Raising a 2-RDM bound without knowing the answer: 6 electrons in 6 orbitals of 1,2,4,5-tetrazine with its C4–H8 bond stretched to 1.65 Å

1,2,4,5-tetrazine (C₂H₂N₄, SMILES c1nncnn1, with its heavy atoms numbered from the left), with its C4–H8 bond stretched from 1.08 to 1.65 Å. Bond lengths in Å: N2–N3, N5–N6 1.30; N3–C4, C4–N5, C1–N6 1.32. We keep 6 electrons in 6 localized RHF/6-31G orbitals, and freeze the other 36. Filled in the mean field: 1 = σ(C4–H8), 2 = π(N2–N3–C4), 3 = π(C4–N5–N6). Empty: 4 = π*(C1–N6–N5), 5 = π*(N3–C4–N5), 6 = σ*(C4–H8).

H = Σ h_pq E_pq + ½ Σ (pq|rs)(E_pq E_rs − δ_qr E_ps), where E_pq = a_p†a_q + b_p†b_q, and a and b annihilate up and down electrons. Our bounds are for this finite model, defined by these rounded integrals, with h_pq = h_qp, (pq|rs) = (qp|rs) = (rs|pq) and all others zero. Repulsion integrals under 10 were replaced by their mean field. All energies are in millihartree.
h11 = −2220, h22 = −2054, h33 = −2054, h44 = −1399, h55 = −1867, h66 = −1776, h12 = 7, h13 = 7, h16 = −287, h23 = −176, h24 = 50, h25 = 106, h34 = −118, h35 = 106, h45 = −14, h46 = 7
(11|11) = 555, (11|22) = 269, (11|33) = 269, (11|44) = 194, (11|55) = 370, (11|66) = 535, (22|22) = 443, (22|33) = 268, (22|44) = 258, (22|55) = 372, (22|66) = 262, (33|33) = 443, (33|44) = 390, (33|55) = 372, (33|66) = 262, (44|44) = 481, (44|55) = 292, (44|66) = 193, (55|55) = 466, (55|66) = 355, (66|66) = 564
(15|15) = 27, (16|16) = 164, (23|23) = 28, (24|24) = 31, (25|25) = 73, (34|34) = 86, (35|35) = 73, (45|45) = 39, (56|56) = 19
(11|16) = 36, (11|23) = 55, (11|24) = −15, (11|25) = −62, (11|34) = 30, (11|35) = −62, (11|45) = 15, (22|16) = 63, (22|23) = 11, (22|24) = −50, (22|25) = 54, (22|35) = −35, (22|45) = −31, (33|16) = 63, (33|23) = 11, (33|24) = 27, (33|25) = −35, (33|34) = 47, (33|35) = 54, (33|45) = 64, (44|16) = 37, (44|23) = −29, (44|24) = 52, (44|34) = −42, (44|35) = 51, (44|45) = 25, (55|16) = 109, (55|23) = 51, (55|24) = −25, (55|25) = −31, (55|34) = 51, (55|35) = −31, (55|45) = 23, (66|16) = −11, (66|23) = 50, (66|24) = −14, (66|25) = −56, (66|34) = 28, (66|35) = −56, (66|45) = 14
(12|15) = −13, (12|56) = −11, (13|15) = −13, (13|56) = −11, (15|26) = −10, (15|36) = −10, (15|56) = 21, (16|23) = 21, (16|25) = −29, (16|35) = −29, (23|24) = −12, (23|25) = −21, (23|34) = 24, (23|35) = −21, (24|25) = −22, (24|34) = −20, (24|35) = 14, (24|45) = 14, (25|34) = −10, (25|35) = 21, (25|45) = −24, (34|35) = 30, (34|45) = 33, (35|45) = 31

We want a good lower bound on the energy E of the lowest singlet, and will compare with a trial state only at the end. The variational 2-RDM (two-electron reduced density matrix) lower bound, or bootstrap, is a semidefinite program. Its unknowns are the one- and two-body moments (expectation values), and it minimizes ⟨H⟩ under conditions that the true state meets. The moments that it finds, the minimizer, need not be those of any state. They can be taken real, and averaged over spin rotations. We start with the sum rules ⟨N⟩ = 6, ⟨E_pq N⟩ = 6⟨E_pq⟩ and ⟨S²⟩ = 0, and with ⟨O†O⟩ ≥ 0 for every O that removes two electrons (the P condition), adds two (Q) or moves one (G). At each step we try further conditions, going on to larger ones, up to a limit, if none gains much. We shortlist them by their results, and from that list keep the cheapest that gains at least nine tenths as much as the best.

For orbital 1, say, α1 = a1†a1, β1 = b1†b1, α1′ = 1 − α1, n1 = E11, m1 = 2 − n1, S1 is its spin, and s1 projects on single occupation. Numbers are computed in floating point unless they are called proved. Proved bounds are rounded outwards. Unproved energies and gains can be off by 1 in their last digit, as we round them so that they add up. Working uses the printed numbers, an expectation value given without working uses the unrounded moments, and a 0 may be a small number rounded.

Step 1. P, Q and G give −8115.301. We show a few of the moments, rounded, in units of 10⁻⁴.
moment | meaning | minimizer
m1 | holes in σ(C4–H8) | 763
n6 | electrons in σ*(C4–H8) | 755
n5 | electrons in π*(N3–C4–N5) | 422
m1n6 | holes in σ(C4–H8) times electrons in σ*(C4–H8) | 1485
m3n4 | holes in π(C4–N5–N6) times electrons in π*(C1–N6–N5) | 574
m2n5 | holes in π(N2–N3–C4) times electrons in π*(N3–C4–N5) | 541
S4·S5 | spin correlation of π*(C1–N6–N5) and π*(N3–C4–N5) | −28
S2·S5 | spin correlation of π(N2–N3–C4) and π*(N3–C4–N5) | −28
S5·S6 | spin correlation of π*(N3–C4–N5) and σ*(C4–H8) | −23
E61² | a pair from σ(C4–H8) to σ*(C4–H8) | −3655
E43² | a pair from π(C4–N5–N6) to π*(C1–N6–N5) | −1929
E52² | a pair from π(N2–N3–C4) to π*(N3–C4–N5) | −1721

Erdahl's T1 condition is ⟨O†O + OO†⟩ ≥ 0 for any sum O of products of three annihilators. The three-body terms cancel. T2 is like T1, but for products of a creator followed by two annihilators. The negative eigenvalues of the whole T1 matrix, over spin orbitals, add up to −1439 in those units, with most weight on products of the orbitals 156 (8%), 135 (7%), 235 (6%) and 125 (5%). Those of T2 add up to −7776, led by 6†16 (4%), 5†16 (3%), 1†16 (3%) and 6†25 (3%).

To find the numbered tests, we scan thousands of simple inequalities at the minimizer, and pick a few that it breaks, favouring short ones with a large estimated gain.

(1) This tests the amplitude for moving a pair from σ(C4–H8) to π*(N3–C4–N5) with the T1 operators u = a1b1a6 and v = a5b5a6, writing (u,v) for ⟨u†v + vu†⟩.
(u,u) = ⟨α1β1α6 + α1′β1′α6′⟩ = ⟨α6 + α1′β1′ − α1′α6 − β1′α6⟩ = 377 + 367 − 376 − 366 = 2
(v,v) = ⟨α5β5α6 + α5′β5′α6′⟩ = ⟨1 − α5 − β5 − α6 + α5β5 + α5α6 + β5α6⟩ = 10000 − 211 − 211 − 377 + 161 + 56 + 71 = 9489
(u,v) = ⟨a5†b5†b1a1⟩ = −435
For O = 20u + v, (O,O) = 400(2) + 9489 + 40(−435) = −7111, which is impossible.

(2) The spin of π(C4–N5–N6) can couple to σ*(C4–H8) only while that holds one electron, and S3·S6 is −¾ in a singlet and ¼ in a triplet. So S3·S6 ≤ ¼ s6.
⟨¼ s6 − S3·S6⟩ = ¼(32) − 20 = −12, which is impossible.

T2′ extends T2 by letting each of its two squares add its own single annihilators, on any of the same orbitals, to O. Braces limit O to some orbitals. Three sets in braces give the orbitals for each of O's three factors. Doublet or quartet limits O to that spin. We can ask that a few orbitals have a positive reduced density matrix, with only the electron numbers and spins that the other orbitals can complete. Its higher moments are new unknowns, shared with any other condition on those orbitals.
A condition's cost is its number of Lagrange multipliers: one for an equation or inequality, and r(r + 1)/2 for each spin block with r rows, which makes 2034 for P, Q and G. Its least eigenvalue is that of its matrix at the current minimizer, in the moments' units, with a row for each distinct product of operators. Its gain is the rise in the bound when we add it and solve again. A density matrix has a row for each allowed state. Higher moments are chosen to make the least eigenvalue as large as possible, even where kept conditions share them.
To search for good orbitals for a type of condition, we estimate the gains of many choices, solve with up to three of the most promising, and list the best. Other candidates may just take the orbitals of a numbered test. In all we solve with 16 conditions, and list 9.
condition | cost | least eigenvalue | gain
(2) alone | 1 | – | 0.052
T1 on {6}{1,5}{1,5} | 11 | −18 | 0.558
(2) for every choice of orbitals | 30 | – | 0.105
T1 on {1,5,6} | 37 | −19 | 0.756
T2′ on {3}†{6}{1,6} | 46 | −19 | 0.077
doublet T2 on {2,3,4,5}†{1,6}{1,6} | 136 | −36 | 1.039
doublet T1 on {6}{1,5,6}{1,2,3,5} | 136 | −33 | 1.383
T2 on {1,2,3,5}†{1}{5,6} | 172 | −21 | 0.612
density matrices of all pairs | 225 | −6.0 | 0.132
We keep doublet T1 on {6}{1,5,6}{1,2,3,5}, and the bound rises to −8113.918.

Step 2. From here on we mostly pick moments that have changed a lot, or that a test below depends on.
moment | meaning | last minimizer | minimizer
m3 | holes in π(C4–N5–N6) | 414 | 398
n5n6 | electrons in π*(N3–C4–N5) times electrons in σ*(C4–H8) | 252 | 279
S3·S5 | spin correlation of π(C4–N5–N6) and π*(N3–C4–N5) | −15 | −6
S5·S6 | spin correlation of π*(N3–C4–N5) and σ*(C4–H8) | −23 | −43
E61E53 | electrons from σ(C4–H8) to σ*(C4–H8) and from π(C4–N5–N6) to π*(N3–C4–N5) | 778 | 861

The negative eigenvalues of T1 add up to −1288, led by 135 (11%), 345 (8%), 246 (7%) and 134 (7%). Those of T2 add up to −6371, led by 6†35 (3%), 5†46 (3%), 2†34 (3%) and 5†16 (3%).

(3) This tests the amplitude for moving a pair from σ(C4–H8) to π*(N3–C4–N5) with the T2 operators u = b5†a1a6, v = b6†a1a5 and w = b1†a5a6.
(u,u) = ⟨α1β5′α6 + α1′β5α6′⟩ = ⟨α6 + α1′β5 − α1′α6 − β5α6⟩ = 378 + 71 − 368 − 84 = −3, which is already impossible
(v,v) = ⟨α1α5β6′ + α1′α5′β6⟩ = ⟨α5 − α1′α5 + α1′β6 − α5β6⟩ = 197 − 62 + 358 − 84 = 409
(w,w) = ⟨β1′α5α6 + β1α5′α6′⟩ = ⟨1 − β1′ − α5 − α6 + β1′α5 + β1′α6 + α5α6⟩ = 10000 − 383 − 197 − 378 + 71 + 358 + 55 = 9526
(u,v) = ⟨−a6†b6†b5a5⟩ = −52
(u,w) = ⟨−a5†b5†b1a1⟩ = 355
(v,w) = ⟨a6†b6†b1a1⟩ = −1810
For O = 16u − 3v − w, (O,O) = 256(−3) + 9(409) + 9526 − 96(−52) − 32(355) + 6(−1810) = −4789, which is impossible.

(4) This tests the amplitude for moving an electron from π*(C1–N6–N5) to π*(N3–C4–N5) with the T1 operators u = a3a4b5, v = a2a4b4 and w = a3a5b5.
(u,u) = ⟨α3α4β5 + α3′α4′β5′⟩ = ⟨α3′ − α3′α4 − α3′β5 + α4β5⟩ = 199 − 146 − 105 + 68 = 16
(v,v) = ⟨α2α4β4 + α2′α4′β4′⟩ = ⟨α2′ − α2′α4 − α2′β4 + α4β4⟩ = 168 − 70 − 57 + 132 = 173
(w,w) = ⟨α3α5β5 + α3′α5′β5′⟩ = ⟨α3′ − α3′α5 − α3′β5 + α5β5⟩ = 199 − 110 − 105 + 145 = 129
(u,v) = ⟨a3†b5†b4a2⟩ = −51
(u,w) = ⟨−a5†a4α3′ + a5†a4β5⟩ = −43 + (−10) = −53
(v,w) = 0
For O = 3u + v + w, (O,O) = 9(16) + 173 + 129 + 6(−51) + 6(−53) + 2(0) = −178, which is impossible.

We solve with 16 conditions, and list 8.
condition | cost | least eigenvalue | gain
(3) with any coefficients | 6 | −19 | 0.193
T1 on {2,3}{4,5}{4,5} | 39 | −29 | 0.655
T1 on {2,3,4,5} | 220 | −38 | 1.953
density matrices of all pairs | 225 | −1.7 | 0.007
doublet T2 on {2,4,5}†{3,5}{3,4,5} | 300 | −32 | 0.786
doublet T1 on {4,5}{1,3,4}{2,3,4} | 300 | −39 | 1.007
T2 on {2,3}†{2,3}{2,4,5} | 308 | −31 | 0.642
T2′ on {2,3}†{2,3}{4,5} | 336 | −27 | 0.652
We keep T1 on {2,3,4,5}, and the bound rises to −8111.965.

Step 3.
moment | meaning | last minimizer | minimizer
m2m3 | holes in π(N2–N3–C4) times holes in π(C4–N5–N6) | 217 | 141
n4n5 | electrons in π*(C1–N6–N5) times electrons in π*(N3–C4–N5) | 240 | 159
E42² | a pair from π(N2–N3–C4) to π*(C1–N6–N5) | −418 | −628
E51² | a pair from σ(C4–H8) to π*(N3–C4–N5) | −710 | −901
E65² | a pair from π*(N3–C4–N5) to σ*(C4–H8) | 103 | 145

The negative eigenvalues of T1 add up to −1081, led by 135 (12%), 125 (9%), 246 (8%) and 134 (7%). Those of T2 add up to −5243, led by 1†16 (4%), 5†16 (4%), 6†16 (4%) and 6†35 (4%).

(5) This tests the amplitude for moving a pair from π*(N3–C4–N5) to σ*(C4–H8) with the T1 operators u = a1a6b6 and v = a1a5b5.
(u,u) = ⟨α1α6β6 + α1′α6′β6′⟩ = ⟨α1′ − α1′α6 − α1′β6 + α6β6⟩ = 383 − 365 − 356 + 343 = 5
(v,v) = ⟨α1α5β5 + α1′α5′β5′⟩ = ⟨α1′ − α1′α5 − α1′β5 + α5β5⟩ = 383 − 76 − 84 + 132 = 355
(u,v) = ⟨a6†b6†b5a5⟩ = 72
For O = 6u − v, (O,O) = 36(5) + 355 − 12(72) = −329, which is impossible.

(6) This tests the amplitude for moving a pair from σ(C4–H8) to π*(N3–C4–N5) with the T2 operators u = b5†a1a6 and v = b1†a5a6.
(u,u) = ⟨α1β5′α6 + α1′β5α6′⟩ = ⟨α6 + α1′β5 − α1′α6 − β5α6⟩ = 374 + 84 − 365 − 88 = 5
(v,v) = ⟨β1′α5α6 + β1α5′α6′⟩ = ⟨1 − β1′ − α5 − α6 + β1′α5 + β1′α6 + α5α6⟩ = 10000 − 383 − 191 − 374 + 84 + 356 + 65 = 9557
(u,v) = ⟨−a5†b5†b1a1⟩ = 451
For O = 20u − v, (O,O) = 400(5) + 9557 − 40(451) = −6483, which is impossible.

We solve with 30 conditions, and list 12. From a long list like this one we also drop some at random, but never the best of all.
condition | cost | least eigenvalue | gain
(5) alone | 1 | – | 0.099
density matrix of {1,5,6} | 105 | −3.6 | 0.644
T2 on {1,5,6}†{6}{1,5,6} | 141 | −20 | 0.359
doublet T1 on {1}{4,5,6}{1,2,3,5} | 210 | −41 | 0.242
doublet T1 on {4,5}{1,3,4}{2,3,4} | 300 | −38 | 0.100
T2 on {1,5,6} | 423 | −34 | 0.416
T2′ on {1,2,3}†{1}{1,4,5,6} | 606 | −23 | 0.417
doublet T2 on {1,2,3,5}†{1,5,6}{1,5,6} | 666 | −30 | 0.790
T1 on {1,3,5}{2,5,6}{1,2,3,6} | 721 | −42 | 0.917
T1 on {1,2,3,5,6} | 875 | −44 | 1.026
T1 on {1,2,3,5}{1,2,3,5}{2,3,4,5,6} | 1514 | −54 | 1.201
quartet T2 on {1,2,3,4,5,6}†{1,3,5,6}{2,3,5,6} | 1830 | −36 | 1.133
The last addition has cut the gain of doublet T1 on {4,5}{1,3,4}{2,3,4} from 1.007 to 0.100. We keep T1 on {1,2,3,5}{1,2,3,5}{2,3,4,5,6}, and the bound rises to −8110.764.

Step 4. The unit is now 10⁻⁵.
moment | meaning | last minimizer | minimizer
m1 | holes in σ(C4–H8) | 7652 | 7464
m1n5 | holes in σ(C4–H8) times electrons in π*(N3–C4–N5) | 3207 | 1169
n5n6 | electrons in π*(N3–C4–N5) times electrons in σ*(C4–H8) | 3049 | 1074
E53² | a pair from π(C4–N5–N6) to π*(N3–C4–N5) | −11697 | −12232
E61E35 | electrons from σ(C4–H8) to σ*(C4–H8) and from π*(N3–C4–N5) to π(C4–N5–N6) | −2078 | −1832

The negative eigenvalues of T1 add up to −684, led by 166 (14%), 156 (9%), 134 (8%) and 126 (6%). Those of T2 add up to −6753, led by 1†16 (8%), 6†16 (5%), 5†16 (4%) and 1†15 (4%).

(7) This tests the amplitude for moving two electrons from σ(C4–H8) and π*(N3–C4–N5) to π(N2–N3–C4) and σ*(C4–H8) with the T2 operators u = b1†a1a6, v = b2†a1a5, w = b3†a1a5 and x = b4†a1a4.
(u,u) = ⟨α1β1′α6 + α1′β1α6′⟩ = ⟨α1′ − α1′β1′ − α1′α6 + β1′α6⟩ = 166
(v,v) = ⟨α1β2′α5 + α1′β2α5′⟩ = ⟨α1′ − α1′β2′ − α1′α5 + β2′α5⟩ = 4208
(w,w) = ⟨α1β3′α5 + α1′β3α5′⟩ = ⟨α1′ − α1′β3′ − α1′α5 + β3′α5⟩ = 3895
(x,x) = ⟨α1α4β4′ + α1′α4′β4⟩ = ⟨α4 − α1′α4 + α1′β4 − α4β4⟩ = 414
(u,v) = ⟨−a6†b2†b1a5⟩ = −663
(u,w) = ⟨−a6†b3†b1a5⟩ = −655
(u,x) = ⟨−a6†b4†b1a4⟩ = −30
(v,w) = ⟨b3†b2α1′ − b3†b2α5⟩ = 432
(v,x) = ⟨−a5†b4†b2a4⟩ = −92
(w,x) = ⟨−a5†b4†b3a4⟩ = −85
For O = 7u + v + w + x, (O,O) = 49(166) + 4208 + 3895 + 414 + 14(−663) + 14(−655) + 14(−30) + 2(432) + 2(−92) + 2(−85) = −1711, which is impossible.

(8) This tests the amplitude for moving a pair from π*(N3–C4–N5) to σ*(C4–H8) with the T1 operators u = a1a6b6, v = a1a5b5 and w = a1a4b4.
(u,u) = ⟨α1α6β6 + α1′α6′β6′⟩ = ⟨α1′ − α1′α6 − α1′β6 + α6β6⟩ = 3732 − 3611 − 3520 + 3417 = 18
(v,v) = ⟨α1α5β5 + α1′α5′β5′⟩ = ⟨α1′ − α1′α5 − α1′β5 + α5β5⟩ = 3732 − 270 − 314 + 1236 = 4384
(w,w) = ⟨α1α4β4 + α1′α4′β4′⟩ = ⟨α1′ − α1′α4 − α1′β4 + α4β4⟩ = 3732 − 123 − 121 + 1148 = 4636
(u,v) = ⟨a6†b6†b5a5⟩ = 437
(u,w) = ⟨a6†b6†b4a4⟩ = −86
(v,w) = ⟨a5†b5†b4a4⟩ = 563
For O = 20u − 2v + w, (O,O) = 400(18) + 4(4384) + 4636 − 80(437) + 40(−86) − 4(563) = −11280, which is impossible.

We solve with 18 conditions, and list 12.
condition | cost | least eigenvalue | gain
(7) with any coefficients | 10 | −33 | 0.048
T1 on {1}{4,5,6}{4,5,6} | 51 | −30 | 0.035
density matrices of all pairs | 225 | 0.27 | 0.000
doublet T2 on {1,2,3,5,6}†{1,5}{1,6} | 630 | −41 | 0.062
T1 on {1,2,3,5,6} | 875 | −49 | 0.109
quartet T2 on {1,2,3,4,5,6}†{1,3,5,6}{2,3,5,6} | 1830 | −101 | 0.255
all of T1 | 2695 | −69 | 0.356
T2′ on {2,3,4,5} | 2928 | −64 | 0.137
quartet T2 | 4095 | −112 | 0.330
T2′ on {1,2,3,5,6} | 10455 | −209 | 0.582
doublet T2 on {1,2,3,5,6}†{1,2,3,5}{1,2,3,4,5,6} | 12880 | −114 | 0.547
T2′ on {1,2,3,4,5,6}†{1,2,3,5}{1,2,3,5,6} | 14076 | −202 | 0.940
We keep T2′ on {1,2,3,4,5,6}†{1,2,3,5}{1,2,3,5,6}, and the bound rises to −8109.824.

We stop here, as the conditions have grown too costly.

How much is still missing? The bound has risen by 5.477, while the sum of T2's negative eigenvalues, in units of 10⁻⁴, has gone from −7776 to −46. But that sum can't see what T2 itself misses, so a small one doesn't mean a small gap. To know, we need an upper bound.
A configuration lists the number of electrons in each orbital. The upper bound comes from a trial state, here the lowest singlet eigenvector, at −8109.606. Its main configurations, with their weights rounded down, are 222000 93.1%, 022002 3.2%, 220200 0.73%, 202020 0.54%, 220020 0.33%, 202110 0.25%. So the gap was 5.695 and is now 0.218, with 96% of it closed.

These four additions cost 15946. Leaving out each addition in turn would lose 0.000, 0.042, 0.014 and 0.940. So doublet T1 on {6}{1,5,6}{1,2,3,5} could now be dropped. For comparison, P, Q and G would leave 0.802 with all of T1 at a cost of 2695, or 0.088 with all of T2′ at a cost of 30201.

For the conditions that we kept, the Lagrange multipliers write H as a constant plus terms with nonnegative expectation values (a sum-of-squares certificate, too long to print). Rounding them and the trial state, checking in exact arithmetic and rounding the result outwards proves −8109.824 ≤ E ≤ −8109.605.
Evaluating the certificate in the trial state shows where the remaining gap is, rounded so as to add up: 0.004 in P, 0.012 in Q, 0.056 in G, 0.024 in T1 on {2,3,4,5}, 0.011 in T1 on {1,2,3,5}{1,2,3,5}{2,3,4,5,6} and 0.111 in T2′ on {1,2,3,4,5,6}†{1,2,3,5}{1,2,3,5,6}. The other condition has under 0.001.